Anticommutation bounds for Ising bonds with mixed axes in a field on a 12-site fragment of the body-centred cubic lattice

With Pauli matrices X, Y, Z on 12 sites, H is the sum of
−2XᵢXⱼ on i–j = 1–4, 2–3
−ZᵢZⱼ on i–j = 1–3, 2–4
−2YᵢYⱼ on i–j = 3–5, 3–6, 4–7, 4–8, 5–9, 5–10, 6–9, 6–10, 7–11, 7–12, 8–11, 8–12
−Zᵢ on every site
Bound its lowest eigenvalue E₀.

Bounds, including those on the stars' eigenvalues, are rounded outwards (lower ones down, upper ones up). Percentages come from the printed bounds.

The 28 terms alone give E₀ ≥ −14×2 − 14×1 = −42. If strings P anticommute in pairs, (Σ cP)² = Σ c². Split H into such groups, and add up their minima:
  −2X₁X₄ − 2Y₄Y₇ − Z₄ ≥ −3
  −2X₂X₃ − 2Y₃Y₅ − Z₃ ≥ −3
  −Z₁Z₃ − 2Y₃Y₆ ≥ −√5
  −Z₂Z₄ − 2Y₄Y₈ ≥ −√5
  −2Y₅Y₉ − Z₉ ≥ −√5
  −2Y₅Y₁₀ − Z₅ ≥ −√5
  −2Y₆Y₉ − Z₆ ≥ −√5
  −2Y₆Y₁₀ − Z₁₀ ≥ −√5
  −2Y₇Y₁₁ − Z₁₁ ≥ −√5
  −2Y₇Y₁₂ − Z₇ ≥ −√5
  −2Y₈Y₁₁ − Z₈ ≥ −√5
  −2Y₈Y₁₂ − Z₁₂ ≥ −√5
  −Z₁ ≥ −1
  −Z₂ ≥ −1
So E₀ ≥ −2×3 − 10×√5 − 2×1 ≥ −30.361.

Halving some terms between two groups does better:
  −X₁X₄ − Z₂Z₄ − 2Y₄Y₇ ≥ −√6
  −X₁X₄ − 2Y₄Y₈ − Z₄ ≥ −√6
  −X₂X₃ − Z₁Z₃ − 2Y₃Y₆ ≥ −√6
  −X₂X₃ − 2Y₃Y₅ − Z₃ ≥ −√6
  −2Y₅Y₉ − Z₅ ≥ −√5
  −2Y₅Y₁₀ − Z₁₀ ≥ −√5
  −2Y₆Y₉ − Z₉ ≥ −√5
  −2Y₆Y₁₀ − Z₆ ≥ −√5
  −2Y₇Y₁₁ − Z₁₁ ≥ −√5
  −2Y₇Y₁₂ − Z₇ ≥ −√5
  −2Y₈Y₁₁ − Z₈ ≥ −√5
  −2Y₈Y₁₂ − Z₁₂ ≥ −√5
  −Z₁ ≥ −1
  −Z₂ ≥ −1
So E₀ ≥ −4×√6 − 8×√5 − 2×1 ≥ −29.687.

Or split H into stars, each with the field on a site and half of each of its bonds. Their lowest eigenvalues are at least −1.803 for {1,2}, −2.693 for {3,4}, −3.163 for {5,6,7,8} and −2.237 for {9,10,11,12}, so E₀ ≥ −30.592.

From above, take a stabilizer state with Z₁ = Z₂ = Y₃Y₅ = Y₃Y₆ = Y₄Y₇ = Y₄Y₈ = Y₅Y₉ = Y₅Y₁₀ = Y₇Y₁₁ = Y₇Y₁₂ = +1. Then Y₆Y₉ = Y₃Y₅·Y₃Y₆·Y₅Y₉ = +1, Y₆Y₁₀ = Y₃Y₅·Y₃Y₆·Y₅Y₁₀ = +1, Y₈Y₁₁ = Y₄Y₇·Y₄Y₈·Y₇Y₁₁ = +1 and Y₈Y₁₂ = Y₄Y₇·Y₄Y₈·Y₇Y₁₂ = +1. The other 14 terms average 0, as each anticommutes with one of these (X₁X₄ with Z₁, X₂X₃ with Z₂, Z₁Z₃ with Y₃Y₅, Z₂Z₄ with Y₄Y₇, Z₃ with Y₃Y₅, Z₄ with Y₄Y₇, Z₅ with Y₃Y₅, Z₆ with Y₃Y₆, …). So E₀ ≤ −12×2 − 2×1 = −26.

A Lanczos vector on 4096 states certifies E₀ ≤ −28.50324. Relative to that upper bound, the groups are 4.2% off, the stars 7.3% and the stabilizer state 8.8%. A moment bound minimizes ⟨H⟩ requiring only ⟨O†O⟩ ≥ 0, for O in the span of 1 and:
  the 36 single Paulis (38 moments after symmetry): E₀ ≥ −31.341, 10% off
  the 28 terms, knowing only which anticommute (Lovász): E₀ ≥ −29.541, 3.6% off
  the terms, with their true products (68 moments): E₀ ≥ −29.516, 3.6% off
  + all strings on a site or bond (261 moments, 0.4 s): E₀ ≥ −28.516, 0.045% off
  + products of touching terms (363 moments, 0.6 s): E₀ ≥ −28.5090, 0.020% off
  + products of any two terms (1451 moments, 26 s): E₀ ≥ −28.5033, <0.001% off

Uncertified means of each type of term:
term | Lovász | last relaxation | a ground state
XX | 0.343 | 0.331 | 0.331
ZZ | 0.420 | 0.410 | 0.410
YY | 0.876 | 0.908 | 0.908
Z | 0.525 | 0.381 | 0.381